Charge transfer with three strictly correlated electrons on 7 sites of a diamond lattice

A finite lattice model has three electrons, at most one per site. With coordinates in units of 1/√3, the sites are A (1,3,0), B (0,0,1), C (2,2,1), D (4,4,1), E (1,1,2), F (3,3,2), G (4,2,3). The Coulomb pair energy 60/r is rounded to w = 60, 37, 31, 24, 21, 18 at squared distances r² = 1, 8/3, 11/3, 19/3, 8, 32/3. For 0 ≤ x ≤ 0.8 the mean occupations are ρ = A x, B x, C 0.8 − x, D 0.6, E 0.4, F 0.4, G 0.8 − x. A plan is a mixture of configurations (lists of occupied sites) with these means, and V(x) is the least mean repulsion of any plan.

The pair energies are
   B  C  D  E  F  G
A 31 60 31 37 37 24
B    37 18 60 24 21
C       37 60 60 37
D          24 60 37
E             37 31
F                60

Lower bounds. For a potential u on the sites, let c be the least of repulsion minus summed u over the 35 configurations. Averaging over a plan gives V(x) ≥ c + Σ u_i ρ_i(x), a line of slope u_A + u_B − u_C − u_G. Each u below is optimal at the stated x, and a configuration that attains c is in brackets.
1. At x = 0, u = (9, 0, 55, 19, 36, 55, 26) has c = 111 − 100 = 11 (AEF) and Σuρ = 112.6 − 72x, so V ≥ 123.6 − 72x.
2. At x = 0.8, u = (4, 14, 16, 14, 26, 26, 0) has c = 80 − 32 = 48 (ABD) and Σuρ = 42 + 2x, so V ≥ 90 + 2x.
3. Lines 1 and 2 cross at x ≈ 0.45, where u = (19, 0, 38, 19, 19, 38, 19) has c = 92 − 57 = 35 (ABF) and Σuρ = 79.8 − 38x, so V ≥ 114.8 − 38x.
4. Lines 1 and 3 cross at x ≈ 0.26, where u = (9, 0, 38, 16, 19, 45, 19) has c = 92 − 54 = 38 (ABF) and Σuρ = 80.8 − 48x, so V ≥ 118.8 − 48x.
5. Lines 2 and 3 cross at x = 0.62, where u = (0, 10, 16, 0, 26, 16, 0) has c = 92 − 26 = 66 (ABF) and Σuρ = 29.6 − 6x, so V ≥ 95.6 − 6x.

Upper bounds. At both ends, and wherever the highest line changes, a plan attains it:
x = 0: 0.6 CDG + 0.2 CEF + 0.2 EFG costs 0.6·111 + 0.2·157 + 0.2·128 = 123.6.
Lines 1 and 4, x = 4.8/24 = 0.2: 0.4 CDG + 0.2 AEF + 0.2 BCF + 0.2 DEG costs 0.4·111 + 0.2·111 + 0.2·121 + 0.2·92 = 109.2.
Lines 4 and 3, x = 4/10 = 0.4: 0.2 ABF + 0.2 AEF + 0.2 BCD + 0.2 CDG + 0.2 DEG costs 0.2·92 + 0.2·111 + 0.2·92 + 0.2·111 + 0.2·92 = 99.6.
Lines 3 and 5, x = 19.2/32 = 0.6: 0.4 ABF + 0.2 ADE + 0.2 BCD + 0.2 DEG costs 0.4·92 + 0.2·92 + 0.2·92 + 0.2·92 = 92.
Lines 5 and 2, x = 5.6/8 = 0.7: 0.4 ABF + 0.3 ADE + 0.1 BCD + 0.1 BDE + 0.1 BDG costs 0.4·92 + 0.3·92 + 0.1·92 + 0.1·102 + 0.1·76 = 91.4.
x = 0.8: 0.4 ABF + 0.2 ABD + 0.2 ADE + 0.2 BDE costs 0.4·92 + 0.2·80 + 0.2·92 + 0.2·102 = 91.6.
Mixing neighbouring plans attains it in between, so V is exact throughout. Its greatest sag below its end-to-end chord is 8, and relative to that the largest gap was 83% with 2 lines, 18% with 3 and 8.0% with 4.

At a kink two potentials are optimal, so their difference stops a combination of counts n from fluctuating:
x | slope | in every optimal plan
0.2 | −72 → −48 | 17n(AB) + 14n(D) + 10n(G) + 7n(F) = 24, and also n(CE) = 1
0.4 | −48 → −38 | 10n(A) + 3n(D) − 7n(F) = 3, and also n(AD) = 1
0.6 | −38 → −6 | 29n(B) + 26n(E) − 3n(CF) = 26, and also n(BE) = 1
0.7 | −6 → 2 | 7n(D) + 5n(F) + 2n(AB) = 9, and also n(ABD) = 2
For any bias b between −38 and −6, V(x) − bx is least at x = 0.6.